Raising a lower bound for paired electrons, a few operators at a time: 8 electrons in 8 orbitals of the molecule C=C(C)C#CO

The molecule C₅H₆O (SMILES C=C(C)C#CO, with its heavy atoms numbered from the left). Its heavy atoms lie in the xy plane. Bond lengths in Å: C4–C5 1.20; O–H12 0.96. We keep 8 electrons in 8 localized RHF/6-31G* orbitals, and freeze the other 36. Filled in the mean field: 1 = σ(O–H12), 2 = sp(O), 3 = pz(O), 4 = π(C4–C5). Empty: 5 = π*(C4–C5), 6 = σ*(O–H12), 7 = outer pz(O), 8 = outer sp(O). Outer orbitals lie beyond the valence shells.

We keep only the states in which every orbital is empty or holds a pair (seniority zero), so that each orbital is a pseudospin. Let b_p remove the pair from orbital p, and n_p = b_p†b_p. Operators on different orbitals commute, b_p b_p = 0 and b_p b_p† = 1 − n_p. Then H = Σ ε_p n_p + Σ_(p<q) [V_pq n_p n_q + K_pq (b_p†b_q + b_q†b_p)], where ε is the energy of a pair, V the repulsion of two pairs and K the exchange integral. It is defined by these rounded values, in millihartree, and any others are zero.
ε1 = −8608, ε2 = −8400, ε3 = −8048, ε4 = −4420, ε5 = −3810, ε6 = −5813, ε7 = −4811, ε8 = −4700
V12 = 2317, V13 = 2450, V14 = 993, V15 = 1076, V16 = 2466, V17 = 2179, V18 = 2047, V23 = 2612, V24 = 1009, V25 = 1105, V26 = 2018, V27 = 2350, V28 = 2546, V34 = 1095, V35 = 1202, V36 = 2103, V37 = 2233, V38 = 2283, V45 = 1703, V46 = 914, V47 = 1018, V48 = 951, V56 = 982, V57 = 1101, V58 = 1029, V67 = 1886, V68 = 1801, V78 = 2023
K12 = 37, K13 = 55, K14 = 3, K15 = 11, K16 = 177, K17 = 19, K18 = 14, K23 = 81, K24 = 3, K25 = 18, K26 = 35, K27 = 29, K28 = 160, K34 = 1, K35 = 2, K36 = 23, K37 = 141, K38 = 24, K45 = 135, K46 = 2, K47 = 1, K48 = 3, K56 = 5, K57 = 2, K58 = 11, K67 = 21, K68 = 22, K78 = 51

E₀ is the lowest energy of this H for 4 pairs. Leaving out states can only raise the energy, so a lower bound for this H is not one for the whole active space. ⟨H⟩ is linear in the moments, the expectation values of normal-ordered products. As H is real, we can take the state to be real, so that a product and its adjoint have the same moment. Minimizing ⟨H⟩ over all values of the moments that meet a chosen set of necessary conditions is a semidefinite program, and gives a lower bound (the moment or sum-of-squares hierarchy, or bootstrap).

The conditions that we impose are:
- Products of occupations have the moments of some probability distribution over determinants with 4 pairs. Any other moment has the box bounds ±0.5.
- The square O†O has ⟨O†O⟩ ≥ 0 for every real combination O of the operators in a chosen basis, so that their moment matrix ⟨A†B⟩ is positive semidefinite. The basis can hold products of b, b† and n on up to two orbitals. The matrix has a block for each change in the number of pairs: b (with nb), b† (with nb†), b†b (with 1, n and nn), bb and b†b†. A moment enters the program when it first appears in H or in a condition, so a larger basis can bring new unknowns. So we test a candidate on the known part of its matrix, leaving out the operators whose products with it are new moments.

This H is small enough to diagonalize, so we do that first. To make a trial state, we take the main kets of the exact lowest state, and optimize and round their amplitudes. This trial state, which we don't normalize, gives an upper bound. Its kets list the orbitals that hold a pair.
ψ = 500|1 2 3 4⟩ − 74|1 2 3 5⟩ − 42|2 3 4 6⟩ − 27|1 2 4 7⟩ − 26|1 3 4 8⟩ − 7|1 3 4 6⟩ + 6|2 3 5 6⟩ − 5|1 2 4 6⟩ + 4|1 2 5 7⟩ + 4|1 3 5 8⟩ − 3|1 3 4 5⟩ − 3|1 3 4 7⟩ − 3|1 2 4 8⟩ − 2|2 3 4 5⟩ − 2|2 3 4 7⟩ + 2|2 4 6 7⟩ + 2|3 4 6 8⟩ − |2 3 4 8⟩ + |1 4 7 8⟩
Its energy is U ≈ −19051.880, and its correlation energy, counted from its first ket, is 52. The orbitals hold 1.99, 1.99, 1.99, 1.96, 0.04, 0.01, 0.01 and 0.01 electrons. By the gap we mean U minus the lower bound, and by a gain or loss a rise or fall of the lower bound. We also use E₀ to judge our progress and decide when to stop.

We start with these operators in the basis:
Block b†: b1†, b2†, b3†, b4†, b5†, b6†, b7†, b8†
The bound is then −19152.7.

At each step we look for single operators or small groups that would rule out the current minimizer, and shortlist them, mainly by cheap estimates that use ψ. We try each candidate by solving again, and keep the one that raises the bound most per operator. Those that we show or work through are picked afterwards: the winner, and a sample that favours large gains and violations. Choices are made before rounding, and ties or very near ties are broken arbitrarily. Gains, losses and computed bounds follow from the rounded gaps, so a very small gain or loss shows as zero. Moments, matrix entries, weights and other diagnostics are each rounded from unrounded values, so they can disagree in the last digits, or show as zero when small. Numbers are computed in floating point unless they are called proved. Proved bounds are rounded outwards, and the windows between them come from the printed numbers, as do percentages. By the minimizer we mean the optimal moments, taken near their analytic centre if they aren't unique.

In tables, O combines the new operators, and perhaps some already in the basis, so that its square has a negative average at the minimizer.

Step 1. The gap is 100.8. We try 29 candidates, and show 9.
The off-diagonal moments that lower the minimizer's energy most, relative to ψ, are ⟨b7†b8⟩ = −0.5 (0.00 in ψ; coefficient 102 in ⟨H⟩, counting every term with this moment), ⟨b6†b8⟩ = −0.48 (0.00 in ψ; coefficient 44 in ⟨H⟩) and ⟨b6†b7⟩ = −0.5 (0.00 in ψ; coefficient 42 in ⟨H⟩).
add | O | ⟨O†O⟩ | in ψ | gain
n7, b7†b8 | n7 + b7†b8 | −1.0 | 0.01 | 43.3
b8†b7, n8 | b8†b7 + n8 | −1.0 | 0.01 | 43.3
b6, b7, b8 | b6 + b7 + b8 | −2.9 | 0.02 | 76.3
b7, b8 | b7 + b8 | −1.0 | 0.01 | 43.3
n5b8† | n5b8† + 0.4 b5† | −0.22 | 0.18 | 4.0
n7b6† | n7b6† + 0.4 b7† | −0.24 | 0.16 | 13.4
n7b8† | n7b8† + 0.4 b7† | −0.24 | 0.16 | 41.2
n7b8†, n8b7† | n7b8† + n8b7† | −1.0 | 0.01 | 43.3
n8b7† | n8b7† + 0.4 b8† | −0.24 | 0.16 | 41.1
We keep n7b8†.

The dual solution is a certificate: it writes ⟨H⟩ as the bound plus nonnegative terms, such as weighted squares. A term's slack is its value in ψ, so the slacks add up to the gap and show where the bound, or ψ, falls short. In a tight certificate, an operator's square can therefore have a large weight only if the operator nearly annihilates ψ. A certificate's split into squares isn't unique, so squares that we quote in different places can come from different splits.

Step 2. The gap is 59.6. We try 28 candidates, and show 8.
Terms with most slack, taking at most one from each block: 31(0.5 + ⟨b6†b7⟩) has 16; 28(0.5 + ⟨b6†b8⟩) has 14.
(a) The minimizer has ⟨b6†b8⟩ = −0.5 (0.00 in ψ; coefficient 44 in ⟨H⟩), ⟨b6†b7⟩ = −0.5 (0.00 in ψ; coefficient 42 in ⟨H⟩), ⟨n6⟩ = 0.02, ⟨n7⟩ = 0.00, ⟨n8⟩ = 0, ⟨n6n7⟩ = 0, ⟨n7n8⟩ = 0, ⟨b7†b8⟩ = −0.05 and ⟨n7b6†b8⟩ = 0.02. For O = b7†b6 + 0.8 b7†b8 + 0.7 n7,
⟨O†O⟩ = [⟨n6⟩ − ⟨n6n7⟩] + 0.64[⟨n8⟩ − ⟨n7n8⟩] + 0.49⟨n7⟩ + 1.6[⟨b6†b8⟩ − ⟨n7b6†b8⟩] + 1.4⟨b6†b7⟩ + 1.12⟨b7†b8⟩ = 0.02 + 0.00 + 0.00 − 0.83 − 0.70 − 0.06 = −1.57, against 0.01 in ψ.
Adding b7†b6, n7 and b7†b8 would constrain ⟨b6†b7⟩ and ⟨b6†b8⟩, whose box-bound terms have slack 16 + 14 = 30. They gain 34.7.
(b) The minimizer has ⟨n6n8⟩ = 0. For O = n6b8† + n8b6†,
⟨O†O⟩ = [⟨n6⟩ − ⟨n6n8⟩] + [⟨n8⟩ − ⟨n6n8⟩] + 2⟨b6†b8⟩ = 0.02 + 0.00 − 1.00 = −0.98, against 0.01 in ψ.
Adding n6b8† and n8b6† would bring in 12 new moments, and constrain ⟨b6†b8⟩, whose box-bound term has slack 14. They gain 16.6, and separately they gain 11.8 and 16.3.
(c) For O = n8b6† + 0.4 b8†,
⟨O†O⟩ = [⟨n8⟩ − ⟨n6n8⟩] + 0.16[1 − ⟨n8⟩] + 0.8⟨b6†b8⟩ = 0.00 + 0.16 − 0.40 = −0.24, against 0.16 in ψ.
Adding n8b6† would bring in 6 new moments, and constrain ⟨b6†b8⟩, whose box-bound term has slack 14. It gains 16.3.
Gains from other candidates: n6 and b6†b7 → 15.6; b5, b6 and b8 → 28.1; b6 and b7 → 15.6; n7b5† → 0.0; n8b7† → 2.1.
We keep n8b6†.

Step 3. The gap is 43.3. We try 30 candidates, and show 11.
(a) The minimizer has ⟨b6†b7⟩ = −0.5 (0.00 in ψ; coefficient 42 in ⟨H⟩), ⟨n7⟩ = 0.00 and ⟨n6n7⟩ = 0. For O = n7b6† + 0.4 b7†,
⟨O†O⟩ = [⟨n7⟩ − ⟨n6n7⟩] + 0.16[1 − ⟨n7⟩] + 0.8⟨b6†b7⟩ = 0.00 + 0.16 − 0.40 = −0.24, against 0.16 in ψ.
Adding n7b6† would bring in 5 new moments, and constrain ⟨b6†b7⟩, whose box-bound term has slack 14.9. It gains 15.6.
(b) The minimizer has ⟨b5†b6⟩ = −0.5 (0.00 in ψ; coefficient 10 in ⟨H⟩), ⟨n5⟩ = 0.02, ⟨n6⟩ = 0.02 and ⟨n5n6⟩ = 0.02. For O = n5b6† + n6b5†,
⟨O†O⟩ = [⟨n5⟩ − ⟨n5n6⟩] + [⟨n6⟩ − ⟨n5n6⟩] + 2⟨b5†b6⟩ = 0.00 + 0.00 − 1.00 = −1.00, against 0.03 in ψ.
Adding n5b6† and n6b5† would bring in 14 new moments, and constrain ⟨b5†b6⟩, whose box-bound term has slack 1.9. They gain 3.1, and separately they gain 2.4 and 2.6.
Gains from other candidates: n6 and b6†b7 → 15.9; b8†b6 and b8†b7 → 15.6; b5, b6 and b7 → 20.8; b6 and b7 → 15.9; n5b6† → 2.4; n6b5† → 2.6; n7b5† → 1.1; n5b8† → 7.4; n8b5† → 9.7.
We keep n7b6†. The new certificate has n7b6† in the square of n7b8† + 0.41 n7b6† + 0.24 n8b6† + 0.06 b7† + …, with weight 655, and its cross terms with n7b6† supply 35 of the coefficient 42 of ⟨b6†b7⟩ in ⟨H⟩.

Step 4. The gap is 27.67. We try 30 candidates, and show 9.
Terms with most slack: 18(0.5 + ⟨b5†b8⟩) has 9; the square of n7b8† + 0.82 b3† + 0.35 n7b6† + 0.26 b2† + … with weight 588 has 7; 7.1(0.5 + ⟨b5†b6⟩) has 3.5.
Off the diagonal, the energy is lowered most by ⟨b3†b7⟩ = −0.09 (−0.05 in ψ; coefficient 282 in ⟨H⟩), ⟨b5†b8⟩ = −0.5 (0.00 in ψ; coefficient 22 in ⟨H⟩) and ⟨b2†b8⟩ = −0.070 (−0.052 in ψ; coefficient 320 in ⟨H⟩).
The minimizer has ⟨b5†b6⟩ = −0.5 (0.00 in ψ; coefficient 10 in ⟨H⟩), ⟨n6⟩ = 0.02 and ⟨n5n6⟩ = 0.02. For O = n6b5† + 0.4 b6†,
⟨O†O⟩ = [⟨n6⟩ − ⟨n5n6⟩] + 0.16[1 − ⟨n6⟩] + 0.8⟨b5†b6⟩ = 0.00 + 0.16 − 0.40 = −0.24, against 0.17 in ψ.
Adding n6b5† would bring in 7 new moments, and constrain ⟨b5†b6⟩, whose box-bound term has slack 3.5. It gains 3.34.
Other candidates:
add | O | ⟨O†O⟩ | in ψ | gain
b7†b5, b7†b8 | b7†b5 + b7†b8 | −1.0 | 0.02 | 9.31
b8†b5, n8 | b8†b5 + n8 | −1.0 | 0.02 | 9.10
b5, b8 | b5 + b8 | −1.0 | 0.02 | 9.10
n5b6†, n6b5† | n5b6† + n6b5† | −1.0 | 0.03 | 3.84
n7b5† | n7b5† + 0.4 b7† | −0.24 | 0.16 | 1.32
n8b5† | n8b5† + 0.4 b8† | −0.24 | 0.16 | 9.05
n6b7† | n7b6† + 0.8 n6b7† | −0.031 | 0.0091 | 0.34
n8b7† | n7b8† + n8b7† | −0.10 | 0.007 | 2.47
We keep n8b5†. The new certificate has n8b5† in the square of n8b5† − 0.08 n7b8† + 0.05 n8b6† + 0.03 b8†, with weight 300, and its cross terms with n8b5† supply 19 of the coefficient 22 of ⟨b5†b8⟩ in ⟨H⟩.

If a square averages to −v at the minimizer, forcing it up to zero should raise the bound by about kv²/2, where k is its stiffness. A new operator often gains more than that, since it allows other squares too. One extra solve gives the stiffness of every square: 1/k = gᵀ(∇²Φ)⁻¹g, where g is the gradient of that average with respect to the independent moments, and Φ = −μ Σ log det is the interior-point solver's barrier, summed over the blocks and scalar inequalities, at the central path's point with μ = gap/200. These estimates can be a poor guide, so we leave them out at steps where box bounds account for much of the gap, and out of a step's table, or its set of worked examples, if that has an estimate far above the gap.

Step 5. The gap is 18.62. We try 31 candidates, and show 9.
Terms with most slack: the square of n7b8† + 0.81 b3† + 0.31 n7b6† + 0.28 b2† + … with weight 543 has 8.2; 6.0(0.5 + ⟨b5†b6⟩) has 3.0.
(a) The minimizer has ⟨b5†b6⟩ = −0.5 (0.00 in ψ; coefficient 10 in ⟨H⟩), ⟨n6⟩ = 0.02 and ⟨n5n6⟩ = 0.02. For O = n6b5† + 0.4 b6†,
⟨O†O⟩ = [⟨n6⟩ − ⟨n5n6⟩] + 0.16[1 − ⟨n6⟩] + 0.8⟨b5†b6⟩ = 0.00 + 0.16 − 0.40 = −0.24, against 0.17 in ψ.
Adding n6b5† would bring in 7 new moments, and give the enlarged matrix the lowest eigenvalue −0.25, whose eigenvector's square has stiffness 510, which suggests a gain of 16. It gains 3.43.
(b) The minimizer has ⟨n5⟩ = 0.02, ⟨n5n7⟩ = 0.00, ⟨n6n7⟩ = 0 and ⟨n7b5†b6⟩ = 0.04. For O = b7†b5 + b7†b6,
⟨O†O⟩ = [⟨n5⟩ − ⟨n5n7⟩] + [⟨n6⟩ − ⟨n6n7⟩] + 2[⟨b5†b6⟩ − ⟨n7b5†b6⟩] = 0.02 + 0.02 − 1.08 = −1.04, against 0.03 in ψ.
Adding b7†b5 and b7†b6 would give eigenvalue −0.52 and stiffness 320, so we expect 43, except that a gain can't exceed the gap. They gain 3.52.
(c) The minimizer has ⟨b3†b7⟩ = −0.095 (−0.05 in ψ; coefficient 282 in ⟨H⟩), ⟨n7⟩ = 0.002 and ⟨n3n7⟩ = 0.002. For O = n7b3† + 0.1 b7†,
⟨O†O⟩ = [⟨n7⟩ − ⟨n3n7⟩] + 0.01[1 − ⟨n7⟩] + 0.2⟨b3†b7⟩ = 0.0000 + 0.0100 − 0.0190 = −0.0090, against 0.0021 in ψ.
Adding n7b3† would bring in 6 new moments, and give eigenvalue −0.014 and stiffness 28000, so we expect 2.7. It gains 2.26.
Gains from other candidates: the constant, b6†b5 and n6 → 3.30; b6†b5 and n6 → 3.30; b5 and b6 → 3.21; n5b6† → 3.07; n5b6† and n6b5† → 3.89; n6b7† → 0.79.
We keep n6b5†. The new certificate has n6b5† in the square of n8b6† − 0.66 n6b5† − 0.66 n8b5† − 0.06 b6† + …, with weight 82, and its cross terms with n6b5† supply 6.9 of the coefficient 10 of ⟨b5†b6⟩ in ⟨H⟩.

Step 6. The gap is 15.19. We try 30 candidates, and show 10.
Off the diagonal, the energy is lowered most by ⟨b3†b7⟩ = −0.09 (−0.05 in ψ; coefficient 282 in ⟨H⟩), ⟨b2†b8⟩ = −0.074 (−0.052 in ψ; coefficient 320 in ⟨H⟩) and ⟨b7†b8⟩ = −0.04 (0.00 in ψ; coefficient 102 in ⟨H⟩).
The minimizer has ⟨b5†b7⟩ = −0.48 (0.00 in ψ; coefficient 4 in ⟨H⟩), ⟨n7⟩ = 0.00 and ⟨n5n7⟩ = 0.00. For O = n7b5† + 0.4 b7†,
⟨O†O⟩ = [⟨n7⟩ − ⟨n5n7⟩] + 0.16[1 − ⟨n7⟩] + 0.8⟨b5†b7⟩ = 0.00 + 0.16 − 0.38 = −0.22, against 0.16 in ψ.
Adding n7b5† would bring in 4 new moments, and give eigenvalue −0.23 and stiffness 14, so we expect 0.37. It gains 0.70.
Other candidates:
add | lowest eigenvector of the enlarged matrix | eigenvalue −v | eigenvector's square in ψ | k | kv²/2 | gain
b6, b7, b8 | 0.6 b8 + 0.6 b7 + 0.4 b6 | −0.052 | 0.0052 | 2100 | 2.8 | 2.71
b7, b8 | 0.7 b8 + 0.7 b7 | −0.036 | 0.0035 | 2900 | 1.9 | 1.92
n1b5† | 0.6 n6b5† − 0.6 b1† + 0.4 n1b5† − 0.4 b5† + … | −0.0019 | 0.0026 | 120000 | 0.22 | 0.15
n8b2† | 0.8 n8b2† + 0.5 b2† + 0.1 b8† − 0.05 n7b8† + … | −0.0074 | 0.00088 | 63000 | 1.7 | 1.68
n4b3† | 0.9 n4b3† + 0.3 b4† + 0.2 b3† | −0.0024 | 0.0059 | 8900 | 0.03 | 0.01
n7b3† | 0.8 n7b3† + 0.5 b3† + 0.1 b7† + … | −0.014 | 0.0030 | 28000 | 2.7 | 2.35
n5b6† | 0.7 n6b5† + 0.7 n5b6† + 0.06 b5† + 0.06 b6† + … | −0.089 | 0.024 | 230 | 0.91 | 0.46
n5b7†, n7b5† | 0.7 n7b5† + 0.6 n5b7† + 0.3 b5† + 0.3 b7† + … | −0.66 | 0.16 | 3.8 | 0.83 | 0.77
n8b7† | 0.7 n8b7† + 0.6 n7b8† + 0.2 n8b6† + 0.2 n7b6† + … | −0.042 | 0.0066 | 2000 | 1.8 | 1.92
We keep n7b3†. To see why n7b3† and b7† go together, note that n7b3†|1 2 4 7⟩ = b7†|1 2 3 4⟩. These kets have amplitudes −27 and 500 in ψ, so they cancel in n7b3† + 0.054 b7†. Its square averages to 0.000003 in ψ, against 0.0029 for n7b3† alone. The new certificate has n7b3† in the square of n7b3† − 0.43 b3† + 0.04 b7† + …, with weight 3388, and its cross terms with n7b3† supply 273 of the coefficient 282 of ⟨b3†b7⟩ in ⟨H⟩.

Step 7. The gap is 12.84. We try 30 candidates, and show 7.
Terms with most slack: the square of n7b8† + 0.43 n7b3† + 0.36 n7b6† + 0.28 b2† + … with weight 515 has 7.2.
The minimizer has ⟨b7†b8⟩ = −0.06 (0.00 in ψ; coefficient 102 in ⟨H⟩), ⟨b6†b7⟩ = −0.04 (0.00 in ψ; coefficient 42 in ⟨H⟩), ⟨n6⟩ = 0.01, ⟨n7⟩ = 0.00, ⟨n8⟩ = 0.00 and ⟨b6†b8⟩ = −0.02. For O = b7 + b8 + 0.6 b6,
⟨O†O⟩ = ⟨n7⟩ + ⟨n8⟩ + 0.36⟨n6⟩ + 2⟨b7†b8⟩ + 1.2⟨b6†b7⟩ + 1.2⟨b6†b8⟩ = 0.000 + 0.000 + 0.004 − 0.120 − 0.048 − 0.024 = −0.188, against 0.012 in ψ.
Adding b6, b7 and b8 would give eigenvalue −0.079 and stiffness 2500, so we expect 7.8. They gain 6.12.
Other candidates:
add | eigenvector | −v | in ψ | k | kv²/2 | gain
n7, b7†b8 | 0.7 b7†b8 + 0.7 n7 | −0.060 | 0.0035 | 3600 | 6.5 | 3.87
b7, b8 | 0.7 b8 + 0.7 b7 | −0.060 | 0.0035 | 3600 | 6.5 | 3.85
n5b6† | 0.7 n6b5† + 0.7 n5b6† + 0.06 b5† + 0.06 b6† + … | −0.095 | 0.024 | 290 | 1.3 | 0.48
n7b5† | 0.9 n7b5† + 0.3 b7† + 0.2 n7b8† + 0.1 b5† + … | −0.12 | 0.12 | 25 | 0.18 | 0.51
n5b8† | 0.8 n8b5† + 0.6 n5b8† − 0.1 n7b8† + 0.05 n6b5† + … | −0.022 | 0.010 | 2000 | 0.48 | 0.40
n8b7† | 0.7 n8b7† + 0.7 n7b8† + 0.2 n8b6† + 0.2 n7b6† + … | −0.068 | 0.0095 | 2400 | 5.5 | 3.87
We keep n8b7†.

Step 8. The gap is 8.97. We try 29 candidates, and show 10.
(a) The minimizer has ⟨b5†b7⟩ = −0.5 (0.00 in ψ; coefficient 4 in ⟨H⟩), ⟨n5⟩ = 0.02 and ⟨n7⟩ = 0.00. For O = b5 + b7,
⟨O†O⟩ = ⟨n5⟩ + ⟨n7⟩ + 2⟨b5†b7⟩ = 0.02 + 0.00 − 1.00 = −0.98, against 0.02 in ψ.
Adding b5 and b7 would give eigenvalue −0.49 and stiffness 78, so we expect 9.4, except that a gain can't exceed the gap. They gain 1.15.
(b) The minimizer has ⟨b6†b7⟩ = −0.051 (0.00 in ψ; coefficient 42 in ⟨H⟩), ⟨n6⟩ = 0.01 and ⟨n6n7⟩ = 0. For O = n7b6† + 0.9 n6b7†,
⟨O†O⟩ = [⟨n7⟩ − ⟨n6n7⟩] + 0.81[⟨n6⟩ − ⟨n6n7⟩] + 1.8⟨b6†b7⟩ = 0.000 + 0.008 − 0.092 = −0.084, against 0.010 in ψ.
Adding n6b7† would bring in 5 new moments, and give eigenvalue −0.048 and stiffness 760, so we expect 0.88. It gains 1.53.
Gains from other candidates: the constant, b7†b5 and n7 → 1.15; n5 and b5†b7 → 1.17; b7†b5 and n7 → 1.15; b8†b5 and b8†b7 → 1.15; n8b2† → 1.41; n5b7† and n7b5† → 1.18; n7b5† → 1.16; n6b8† → 0.63.
We keep n6b7†.

Step 9. The gap is 7.44. We try 30 candidates, and show 10.
Terms with most slack: the square of b2† + 0.88 n8b6† + 0.28 n8b5† + 0.22 b3† + … with weight 539 has 3.1; 2.9(0.5 + ⟨b5†b7⟩) has 1.5.
(a) The minimizer has ⟨b5†b7⟩ = −0.5 (0.00 in ψ; coefficient 4 in ⟨H⟩), ⟨n5⟩ = 0.02 and ⟨n7⟩ = 0.00. For O = b5 + b7,
⟨O†O⟩ = ⟨n5⟩ + ⟨n7⟩ + 2⟨b5†b7⟩ = 0.02 + 0.00 − 1.00 = −0.98, against 0.02 in ψ.
Adding b5 and b7 gains 1.45.
(b) The minimizer has ⟨b2†b8⟩ = −0.075 (−0.052 in ψ; coefficient 320 in ⟨H⟩), ⟨n8⟩ = 0.0008 (0.0027 in ψ) and ⟨n2n8⟩ = 0. For O = n8b2† + 0.1 b8†,
⟨O†O⟩ = [⟨n8⟩ − ⟨n2n8⟩] + 0.01[1 − ⟨n8⟩] + 0.2⟨b2†b8⟩ = 0.0008 + 0.0100 − 0.0150 = −0.0042, against 0.0023 in ψ.
Adding n8b2† would bring in 7 new moments. It gains 1.46.
Gains from other candidates: n5 and b5†b7 → 1.47; b6†b5 and b6†b7 → 1.45; b7†b5 and n7 → 1.45; n7b4† → 0.23; n5b6† → 0.46; n5b7† and n7b5† → 1.47; n7b5† → 1.39; n5b8† → 0.31.
We keep n8b2†. Note that n8b2†|1 3 4 8⟩ = b8†|1 2 3 4⟩. These kets have amplitudes −26 and 500 in ψ, so they cancel in n8b2† + 0.052 b8†. Its square averages to 0.000002 in ψ, against 0.0027 for n8b2† alone. The new certificate has n8b2† in the square of n8b2† − 0.44 b2† + 0.03 b8† + 0.03 n8b6† + …, with weight 4670, and its cross terms with n8b2† supply all of the coefficient 320 of ⟨b2†b8⟩ in ⟨H⟩.

Step 10. The gap is 5.98. We try 30 candidates, and show 8.
(a) The minimizer has ⟨b6†b8⟩ = −0.057 (0.00 in ψ; coefficient 44 in ⟨H⟩), ⟨n6⟩ = 0.01, ⟨n8⟩ = 0.00 and ⟨n6n8⟩ = 0. For O = n6b8† + n8b6†,
⟨O†O⟩ = [⟨n6⟩ − ⟨n6n8⟩] + [⟨n8⟩ − ⟨n6n8⟩] + 2⟨b6†b8⟩ = 0.010 + 0.000 − 0.114 = −0.104, against 0.012 in ψ.
Adding n6b8† would bring in 5 new moments. It gains 1.59.
(b) The minimizer has ⟨b5†b7⟩ = −0.5 (0.00 in ψ; coefficient 4 in ⟨H⟩), ⟨n7⟩ = 0.00 and ⟨n5n7⟩ = 0.00. For O = n7b5† + 0.4 b7†,
⟨O†O⟩ = [⟨n7⟩ − ⟨n5n7⟩] + 0.16[1 − ⟨n7⟩] + 0.8⟨b5†b7⟩ = 0.00 + 0.16 − 0.40 = −0.24, against 0.16 in ψ.
Adding n7b5† would bring in 4 new moments. It gains 1.39.
(c) The minimizer has ⟨n5⟩ = 0.02. For O = b5 + b7,
⟨O†O⟩ = ⟨n5⟩ + ⟨n7⟩ + 2⟨b5†b7⟩ = 0.02 + 0.00 − 1.00 = −0.98, against 0.02 in ψ.
Adding b5 and b7 gains 1.45.
Gains from other candidates: the constant, b7†b5 and n7 → 1.45; n5 and b5†b7 → 1.47; b6†b5 and b6†b7 → 1.45; n5b7† → 1.09; n5b7† and n7b5† → 1.47.
We keep n6b8†. The new certificate has n6b8† in the square of b2† − n8b2† + 0.38 n7b8† + 0.21 n6b8† + …, with weight 268.

Steps 11 to 16, showing only what we keep:
step | gap | add | O | ⟨O†O⟩ | in ψ | gain
11 | 4.39 | n7b5† | n7b5† + 0.4 b7† | −0.24 | 0.16 | 1.38
12 | 3.01 | n5b8† | n8b5† + 0.9 n5b8† | −0.080 | 0.021 | 0.88
13 | 2.129 | n5b6† | n6b5† + 0.9 n5b6† | −0.14 | 0.025 | 0.519
14 | 1.610 | b3, b7, b8 | b7 + 0.7 b8 + 0.06 b3 | −0.0038 | 0.0018 | 0.338
15 | 1.272 | b2 | b7 + b8 + 0.06 b2 + 0.06 b3 | −0.0016 | 0.00005 | 0.211
16 | 1.061 | b6 | b7 + 0.5 b6 + 0.06 b3 | −0.0035 | 0.0023 | 0.380

With 18 operators added, the bound is −19052.561 and the gap is 0.681. We stop here to keep the program small.

Gains from completing one block: b†b → 0.616; b → 0.615; b† → 0.537; bb → 0.153; b†b† → 0.099.
Putting every allowed operator into the basis would leave a gap of 0.065.

To see which of the first 15 choices still matter, we take each out of the final basis in turn:
operators | gain when added | loss if removed now
n7b8† | 41.2 | 0.000
n8b6† | 16.3 | 0.022
n7b6† | 15.6 | 0.000
n8b5† | 9.05 | 2.68
n6b5† | 3.43 | 0.917
n7b3† | 2.35 | 0.060
n8b7† | 3.87 | 0.015
n6b7† | 1.53 | 0.000
n8b2† | 1.46 | 0.015
n6b8† | 1.59 | 0.012
n7b5† | 1.38 | 1.441
n5b8† | 0.88 | 0.888
n5b6† | 0.519 | 0.495
b3, b7, b8 | 0.338 | 0.929
b2 | 0.211 | 0.391

The sum-of-squares certificate for the conditions that we chose, rounded to rational numbers and verified in exact arithmetic, proves E₀ ≥ −19052.561. These are some of its main squares:
weight | operator | slack
2126 | b2† − 0.36 n8b2† + 0.04 b3† + 0.03 b8† + … | 0.04
2073 | b1† + 0.09 b6† + 0.03 b3† + … | 0.07
1454 | b3† + 0.05 b7† + … | 0.01
1260 | b8 + 0.05 b2 + 0.04 b7 + … | 0.02
933 | b7 + 0.05 b3 + … | 0.03
911 | b4† + 0.15 b5† + … | 0.02
Note that b2†|1 3 4 8⟩ = b8†|1 2 3 4⟩. These kets have amplitudes −26 and 500 in ψ, so they cancel in b2† + 0.052 b8†. Its square averages to 0.00026 in ψ, against 0.0030 for b2† alone.
Note that b1†|2 3 4 6⟩ = b6†|1 2 3 4⟩. These kets have amplitudes −42 and 500 in ψ, so they cancel in b1† + 0.084 b6†. Its square averages to 0.000037 in ψ, against 0.0070 for b1† alone.
Note that b3†|1 2 4 7⟩ = b7†|1 2 3 4⟩. These kets have amplitudes −27 and 500 in ψ, so they cancel in b3† + 0.054 b7†. Its square averages to 0.00013 in ψ, against 0.0030 for b3† alone.

With the trial state, we have proved −19052.561 ≤ E₀ ≤ −19051.880, a window of 0.681, or 1.3% of ψ's correlation energy. Our earlier diagonalization gave E₀ ≈ −19051.945, so the lower bound is off by 0.616 and the upper by 0.065.